Lattice gas on the breathing pyrochlore lattice, with V₁, V₂, V₄ and W

The infinite breathing pyrochlore lattice has sites (0,0,0), (2,2,0), (2,0,2), (0,2,2), repeated with periods (5,5,0), (5,0,5) and (0,5,5), with metric R² = x² + y² + z². Each site has an occupation n = 0 or 1, and H = Σ V nᵢnⱼ + Σ W nᵢnⱼnₖ, counting each pair once, with couplings labelled by symmetry class. W acts on every image of the equilateral triangle (0,0,0), (2,2,0), (2,0,2) (1 per site).

class | R² | example | pairs per site
1 | 8 | (0,0,0) to (2,2,0) | 3/2
2 | 18 | (−3,−3,0) to (0,0,0) | 3/2
4 | 50 | (0,0,0) to (−5,5,0) | 3

Bound the least energy per site E₀ at each density θ from 0 to 1, for (V₁, V₂, V₄, W) = (20, 9, −20, 3), (8, 5, 7, −3), (−12, 3, 3, 1), (5, −3, 1, 2) and (3, −1, 1, −2).

With spatial averages θ = ⟨n⟩, P = ⟨nᵢnⱼ⟩ and T = ⟨nᵢnⱼnₖ⟩, the energy per site is E = (3/2)V₁P₁ + (3/2)V₂P₂ + 3V₄P₄ + WT. An inequality that holds in every state of a small cluster can be averaged over all the cluster's symmetry images. That makes it a linear constraint on these moments in any configuration, periodic or not. Below, a, b, c, … are the values on a cluster's sites, in order, and brackets give the classes of their pairs. Coexisting domains of two structures attain the chord between their points (θ, E). Kanamori's method proves a chord to be E₀ by writing E minus the chord as a sum of nonnegative terms.

For (20, 9, −20, 3), E = 30P₁ + (27/2)P₂ − 60P₄ + 3T. A search of periodic cells suggests these structures, with moments (θ, P₁, P₂, P₄, T):
I: the empty lattice; (0, 0, 0, 0, 0); E = 0
II: particles only where x + z ≡ 4 mod 5 (4-site cell, space group R3m); (1/4, 0, 0, 1/4, 0); E = −15
III: particles only where y ≡ 0 mod 5 (4-site cell, space group Imm2); (1/2, 1/6, 1/6, 1/2, 0); E = −91/4
IV: vacancies only where x − z ≡ 3 mod 5 (4-site cell, space group R3m); (3/4, 1/2, 1/2, 3/4, 1/4); E = −45/2
V: the full lattice; (1, 1, 1, 1, 1); E = −27/2

On the 4-site cluster a (−5,2,−3), b (−5,5,0), c (0,0,0), d (0,2,2) [cd in class 1; ab in 2; bc, da in 4], one of a = b, b = c, c ≠ d, d = a must fail. Their failure rates obey (2θ − 2P₂) + 2(2θ − 2P₄) + (1 − 2θ + 2P₁) ≥ 1, or L₁ = 2θ + P₁ − P₂ − 2P₄ ≥ 0.
Chord I–II is exact, as E + 60θ = 30L₁ + (87/2)P₂ + 3T ≥ 0.
On the regular tetrahedron a (0,−3,−3), b (−3,0,−3), c (−3,−3,0), d (0,0,0) [all pairs in class 2], the integer N = a+b+c+d has ⟨N⟩ = 4θ and ⟨N²⟩ = 4θ + 12P₂, so (N−1)(N−2) ≥ 0 gives L₂ = 1 − 4θ + 6P₂ ≥ 0.
Chord II–III is exact, as E − (−31θ − 29/4) = 30L₁ + (29/4)L₂ + 3T ≥ 0.
On (0,0,0), (2,2,0), (2,0,2) [all pairs in class 1; abc in T], L₃ = ⟨(1−a)(1−b)(1−c)⟩ = 1 − 3θ + 3P₁ − T ≥ 0.
On the sites of L₂, N = a+b+c+d has ⟨N⟩ = 4θ and ⟨N²⟩ = 4θ + 12P₂, so (N−2)(N−3) ≥ 0 gives L₄ = 3 − 8θ + 6P₂ ≥ 0.
On the regular tetrahedron a (0,0,0), b (2,2,0), c (2,0,2), d (0,2,2), add these lines, whose means follow the arrows:
  a + b + c + d → 4θ
  −2(ab + ac + ad + bc + bd + cd) → −12P₁
  3(abc + abd + acd + bcd) → 12T
Over 2⁴ states the least sum is 0, so L₅ = θ − 3P₁ + 3T ≥ 0.
Chord III–IV is exact, as E − (θ − 93/4) = 30L₁ + (3/2)L₃ + (29/4)L₄ + (3/2)L₅ ≥ 0.
On (−3,−3,0), (0,0,0) [in class 2], L₆ = ⟨(1−a)(1−b)⟩ = 1 − 2θ + P₂ ≥ 0.
On the sites of L₃, ⟨a(1−b)(1−c) + b(1−a)(1−c) + c(1−a)(1−b)⟩ = 3θ − 6P₁ + 3T, so L₇ = θ − 2P₁ + T ≥ 0.
Chord IV–V is exact, as E − (36θ − 99/2) = 30L₁ + 6L₃ + (87/2)L₆ + 9L₇ ≥ 0.

So at chemical potential μ the ground state has θ = 1/4 for −60 < μ < −31, θ = 1/2 for −31 < μ < 1 and θ = 3/4 for 1 < μ < 36. A linear program at fixed θ also bounds E₀, starting from the range that the one-site moment leaves each term alone (Fréchet's inequalities). The table gives its bound at the θ of II, III and IV as larger clusters are admitted, and the worst gap there, relative to the 19 by which III beats a random arrangement with the same θ, which has E = −15/4.

θ | 1/4 | 1/2 | 3/4 | gap
each term alone (Fréchet) | −15 | −30 | −45/2 | 38%
plus L on ≤ 3 sites | −15 | −25 | −45/2 | 12%
plus L on ≤ 4 sites | −15 | −91/4 | −45/2 | 0

For (8, 5, 7, −3), E = 12P₁ + (15/2)P₂ + 21P₄ − 3T. The candidates are:
I: θ = 0, E = 0
VI: particles only at (2,5,−3), (0,0,0), (5,−3,2), (−3,2,5), with periods (10,0,0), (0,10,0), (0,0,10) (16-site cell, space group P2₁3); (1/4, 0, 0, 0, 0); E = 0
VII: particles only at (−3,0,−3), (7,0,−3), (5,2,−3), (0,0,0), (−8,2,0), (12,2,0), (5,5,0), (−3,7,0), (0,−8,2), (0,2,2), (0,0,10), (2,0,12), with periods (5,5,10), (−5,10,5), (10,10,−10) (36-site cell, space group P3₁); (1/3, 1/18, 1/18, 0, 0); E = 13/12
VIII: particles only where 2x + y ≡ 0, 6, 7, 9 mod 10 (8-site cell, space group C222₁); (1/2, 1/6, 1/6, 1/6, 0); E = 27/4
IX: vacancies only at (2,0,−8), (5,2,−3), (7,−3,0), (0,0,0), (−8,2,0), (12,2,0), (5,5,0), (0,−8,2), (0,2,2), (−3,5,2), (−3,0,7), (0,0,10), with periods (5,5,10), (−5,10,5), (10,10,−10) (36-site cell, space group P3₂); (2/3, 7/18, 7/18, 1/3, 1/6); E = 169/12
X: vacancies only at (2,5,−3), (0,0,0), (5,−3,2), (−3,2,5), with periods (10,0,0), (0,10,0), (0,0,10) (16-site cell, space group P2₁3); (3/4, 1/2, 1/2, 1/2, 1/4); E = 39/2
V: θ = 1, E = 75/2

On the sites of L₃, ⟨ab(1−c) + ac(1−b) + bc(1−a)⟩ = 3P₁ − 3T, so L₈ = P₁ − T ≥ 0.
Chord I–VI is exact, as E = 3L₈ + 9P₁ + (15/2)P₂ + 21P₄ ≥ 0.
On the sites of L₅, add:
  −4(a + b + c + d) → −16θ
  4(ab + ac + ad + bc + bd + cd) → 24P₁
  −3(abc + abd + acd + bcd) → −12T
Over 2⁴ states the least sum is −4, so L₉ = 1 − 4θ + 6P₁ − 3T ≥ 0.
Chord VI–VII is exact, as E − (13θ − 13/4) = (5/4)L₂ + 2L₉ + 21P₄ + 3T ≥ 0.
On (0,0,0), (−5,5,0), (−5,0,5) [all pairs in class 4], (a+b+c−1)(a+b+c−2) ≥ 0 gives L₁₀ = 1 − 3θ + 3P₄ ≥ 0.
Chord VII–VIII is exact, as E − (34θ − 41/4) = (5/4)L₂ + 2L₉ + 7L₁₀ + 3T ≥ 0.
Chord VIII–IX is exact, as E − (44θ − 61/4) = (9/2)L₃ + (5/4)L₄ + (1/2)L₅ + 7L₁₀ ≥ 0.
On (0,0,0), (−5,5,0) [in class 4], L₁₁ = ⟨(1−a)(1−b)⟩ = 1 − 2θ + P₄ ≥ 0.
Chord IX–X is exact, as E − (65θ − 117/4) = (9/2)L₃ + (5/4)L₄ + (1/2)L₅ + 21L₁₁ ≥ 0.
Chord X–V is exact, as E − (72θ − 69/2) = 6L₃ + (15/2)L₆ + 3L₇ + 21L₁₁ ≥ 0.
So θ = 1/4 for 0 < μ < 13, θ = 1/3 for 13 < μ < 34, θ = 1/2 for 34 < μ < 44, θ = 2/3 for 44 < μ < 65 and θ = 3/4 for 65 < μ < 72. At θ = 1/3 the linear program's bound, with Fréchet's inequalities always kept, drops from 13/12 to 2/3 without L₂ and 5/12 without L₉. No other single L matters there.

For (−12, 3, 3, 1), E = −18P₁ + (9/2)P₂ + 9P₄ + T. The candidates are:
I: θ = 0, E = 0
XI: particles only at (0,0,0), (2,2,0), (2,0,2), (0,2,2), with periods (10,0,0), (0,10,0), (0,0,10) (16-site cell, space group P-43m); (1/4, 1/4, 0, 0, 1/4); E = −17/4
XII: particles only where y ≡ 0 mod 2 (8-site cell, space group P-4m2); (1/2, 1/2, 1/6, 1/6, 1/2); E = −25/4
XIII: vacancies only at (0,0,0), (2,2,0), (2,0,2), (0,2,2), with periods (10,0,0), (0,10,0), (0,0,10) (16-site cell, space group P-43m); (3/4, 3/4, 1/2, 1/2, 3/4); E = −6
V: θ = 1, E = −7/2

Chord I–XI is exact, as E + 17θ = 17L₇ + 16L₈ + (9/2)P₂ + 9P₄ ≥ 0.
On a (0,−3,−3), b (7,0,−3), c (5,2,−3), d (7,−3,0), e (0,0,0), f (2,2,0) [bc, ef in 1; ae, bd, cf in 2; af, bf, cd, ce in a further class 3, with R² = 38; ac, df in 4; ab, ad, be, de in a further class 5, with R² = 58], N = a−b+2c+d−e+2f has ⟨N⟩ = 4θ and ⟨N²⟩ = 12θ − 8P₁ + 4P₂ + 8P₄, so (N−1)(N−2) ≥ 0 gives L₁₂ = 1 − 4P₁ + 2P₂ + 4P₄ ≥ 0.
Chord XI–XII is exact, as E − (−8θ − 9/4) = 8L₇ + 7L₈ + (9/4)L₁₂ ≥ 0.
On the sites of L₁₂, N = a−b+2c+d−e+2f has ⟨N⟩ = 4θ and ⟨N²⟩ = 12θ − 8P₁ + 4P₂ + 8P₄, so (N−2)(N−3) ≥ 0 gives L₁₃ = 3 − 4θ − 4P₁ + 2P₂ + 4P₄ ≥ 0.
Chord XII–XIII is exact, as E − (θ − 27/4) = 8L₇ + 7L₈ + (9/4)L₁₃ ≥ 0.
Chord XIII–V is exact, as E − (10θ − 27/2) = (9/2)L₆ + 17L₇ + 16L₈ + 9L₁₁ ≥ 0.
So θ = 1/4 for −17 < μ < −8, θ = 1/2 for −8 < μ < 1 and θ = 3/4 for 1 < μ < 10. At θ = 1/2 the linear program's bound drops from −25/4 to −77/12 without L₇. No other single L matters there.

For (5, −3, 1, 2), E = (15/2)P₁ − (9/2)P₂ + 3P₄ + 2T. The candidates are:
I: θ = 0, E = 0
XIV: particles only at (0,−3,−3), (−3,0,−3), (−3,−3,0), (0,0,0), with periods (10,0,0), (0,10,0), (0,0,10) (16-site cell, space group P-43m); (1/4, 0, 1/4, 0, 0); E = −9/8
XV: particles only where y ≡ 0, 7 mod 10 (8-site cell, space group P-4m2); (1/2, 1/6, 1/2, 1/6, 0); E = −1/2
XVI: vacancies only at (0,−3,−3), (−3,0,−3), (−3,−3,0), (0,0,0), with periods (10,0,0), (0,10,0), (0,0,10) (16-site cell, space group P-43m); (3/4, 1/2, 3/4, 1/2, 1/4); E = 19/8
V: θ = 1, E = 8

On the sites of L₆, L₁₄ = ⟨a(1−b)⟩ = θ − P₂ ≥ 0.
Chord I–XIV is exact, as E + (9/2)θ = (9/2)L₁₄ + (15/2)P₁ + 3P₄ + 2T ≥ 0.
On a (−3,−3,0), b (0,0,0), c (−8,2,0), d (−5,−3,2), e (−8,0,2), f (0,2,2) [ad, bf, ce in 1; ab, de in 2; ae, af, bd, cd in 3; ac, df in 4; bc, be, cf, ef in a further class 6, with R² = 68], N = 2a−b+c+2d−e+f has ⟨N⟩ = 4θ and ⟨N²⟩ = 12θ + 4P₁ − 8P₂ + 8P₄, so (N−1)(N−2) ≥ 0 gives L₁₅ = 1 + 2P₁ − 4P₂ + 4P₄ ≥ 0.
Chord XIV–XV is exact, as E − ((5/2)θ − 7/4) = L₉ + (3/2)L₁₄ + (3/4)L₁₅ + 5T ≥ 0.
On the sites of L₁₅, N = 2a−b+c+2d−e+f has ⟨N⟩ = 4θ and ⟨N²⟩ = 12θ + 4P₁ − 8P₂ + 8P₄, so (N−2)(N−3) ≥ 0 gives L₁₆ = 3 − 4θ + 2P₁ − 4P₂ + 4P₄ ≥ 0.
Chord XV–XVI is exact, as E − ((23/2)θ − 25/4) = 4L₃ + 2L₅ + (3/2)L₁₄ + (3/4)L₁₆ ≥ 0.
Chord XVI–V is exact, as E − ((45/2)θ − 29/2) = (23/2)L₃ + (27/2)L₇ + 3L₁₁ + (9/2)L₁₄ ≥ 0.
So θ = 1/4 for −9/2 < μ < 5/2, θ = 1/2 for 5/2 < μ < 23/2 and θ = 3/4 for 23/2 < μ < 45/2.

For (3, −1, 1, −2), E = (9/2)P₁ − (3/2)P₂ + 3P₄ − 2T. The candidates are:
I: θ = 0, E = 0
XIV: θ = 1/4, E = −3/8
XV: θ = 1/2, E = 1/2
XVII: vacancies only at (−3,5,−8), (−3,2,−5), (0,5,−5), (0,−3,−3), (−3,0,−3), (−3,−3,0), (0,0,0), (0,2,2), (−3,5,2), (7,5,2), (7,2,5), (0,5,5), (5,2,7), (2,5,7), (2,2,10), (5,5,10), (0,2,12), (0,5,15), with periods (5,10,−5), (−5,10,5), (15,0,15) (48-site cell, space group C2); (5/8, 13/36, 7/12, 23/72, 5/24); E = 31/24
XVIII: vacancies only at (−3,5,−8), (−3,2,−5), (0,5,−5), (0,−3,−3), (−3,0,−3), (−3,−3,0), (0,0,0), (0,2,2), (−3,5,2), (7,2,5), (0,5,5), (5,2,7), (2,5,7), (2,2,10), (5,5,10), (0,2,12), with periods (5,10,−5), (−5,10,5), (10,0,20) (48-site cell, space group C2); (2/3, 4/9, 43/72, 3/8, 1/3); E = 25/16
XVI: θ = 3/4, E = 17/8
V: θ = 1, E = 4

Chord I–XIV is exact, as E + (3/2)θ = 2L₈ + (3/2)L₁₄ + (5/2)P₁ + 3P₄ ≥ 0.
On a (2,2,0), b (0,0,0), c (−3,0,−3), d (2,5,−3) [ab in 1; bc, da in 2; cd in 4], one of a = b, b = c, c ≠ d, d = a must fail. Their failure rates obey (2θ − 2P₁) + 2(2θ − 2P₂) + (1 − 2θ + 2P₄) ≥ 1, or L₁₇ = 2θ − P₁ − 2P₂ + P₄ ≥ 0.
On (−3,0,−3), (0,0,0), (−5,5,0) [ab in 2; ac in 3; bc in 4], (b+c−a)(b+c−a−1) ≥ 0 gives θ − P₂ + P₄ − P₃ ≥ 0. On the tetrahedron a (0,0,0), b (−5,5,0), c (0,2,2), d (−5,0,5) [ac in 1; bc, cd in 3; ab, ad, bd in 4], N = a+b+c+d has ⟨N⟩ = 4θ and ⟨N²⟩ = 4θ + 2P₁ + 6P₄ + 4P₃, so (N−1)(N−2) ≥ 0 gives 1 − 4θ + P₁ + 3P₄ + 2P₃ ≥ 0. Adding these two with weights 2 and 1 cancels P₃ and leaves L₁₈ = 1 − 2θ + P₁ − 2P₂ + 5P₄ ≥ 0.
Chord XIV–XV is exact, as E − ((7/2)θ − 5/4) = (2/3)L₉ + (1/24)L₁₅ + (1/8)L₁₇ + (13/24)L₁₈ ≥ 0.
On a (0,−3,−3), b (5,2,−3), c (0,0,0), d (2,2,0), e (5,−3,2), f (2,0,2), add:
  c + d + f − (a + b + e) → 0
  −(ac + bd + ef) → −3P₂
  ab + ae + be → 3P₄
  −cdf → −T
Over 2⁶ states the least sum is −1, so L₁₉ = 1 − 3P₂ + 3P₄ − T ≥ 0.
On the tetrahedron a (0,0,0), b (−5,5,0), c (0,2,2), d (−5,0,5) [ac in 1; bc, cd in 3; ab, ad, bd in 4], N = a+b+c+d has ⟨N⟩ = 4θ and ⟨N²⟩ = 4θ + 2P₁ + 6P₄ + 4P₃, so (N−2)(N−3) ≥ 0 gives 3 − 8θ + P₁ + 3P₄ + 2P₃ ≥ 0. On the tetrahedron a (5,0,−5), b (0,−3,−3), c (5,−5,0), d (0,0,0) [bd in 2; ab, bc in 3; ac, ad, cd in 4], N = a−b+c+d has ⟨N⟩ = 2θ and ⟨N²⟩ = 4θ − 2P₂ + 6P₄ − 4P₃, so (N−1)(N−2) ≥ 0 gives 1 − θ − P₂ + 3P₄ − 2P₃ ≥ 0. Adding these two cancels P₃ and leaves L₂₀ = 4 − 9θ + P₁ − P₂ + 6P₄ ≥ 0.
On a (−3,0,−3), b (−5,2,−3), c (−3,−3,0), d (0,0,0), e (−8,2,0), f (−5,5,0), g (−5,−3,2), k (−8,0,2), l (0,2,2), m (−3,5,2), o (−5,0,5), p (−3,2,5), add:
  −10(a + b + c + d + e + f + g + k + l + m + o + p) → −120θ
  4(ab + cg + dl + ek + fm + op) → 24P₁
  −2(ac + ad + be + bf + cd + ef + gk + go + ko + lm + lp + mp) → −24P₂
  7(ak + am + bg + bl + ce + cp + df + do + ep + fo + gl + km) → 84P₄
Over 2¹² states the least sum is −54, so L₂₁ = 9 − 20θ + 4P₁ − 4P₂ + 14P₄ ≥ 0.
Chord XV–XVII is not proved: E − ((19/3)θ − 647/240) = (19/24)L₃ + (17/60)L₉ + (43/120)L₁₉ + (7/40)L₂₀ + (1/16)L₂₁ ≥ 0 falls 7/240 short, at moments (5/8, 3/8, 11/20, 3/10, 1/4) for which no structure was found.
Chord XVII–XVIII is not proved: E − ((13/2)θ − 14/5) = L₃ + (1/5)L₉ + (2/5)L₁₉ + (3/10)L₂₀ ≥ 0 falls 7/240 short.
Chord XVIII–XVI is not proved: E − ((27/4)θ − 119/40) = (9/8)L₃ + (3/20)L₉ + (3/8)L₁₁ + (17/40)L₁₉ + (9/40)L₂₀ ≥ 0 falls 3/80 short, at moments (7/10, 1/2, 3/5, 2/5, 2/5) for which no structure was found.
Chord XVI–V is exact, as E − ((15/2)θ − 7/2) = (3/2)L₃ + (3/2)L₁₁ + (1/2)L₁₉ ≥ 0.
So θ = 1/4 for −3/2 < μ < 7/2. This leaves out the structures next to an unproved chord.

The searches whose results were kept took 2 s.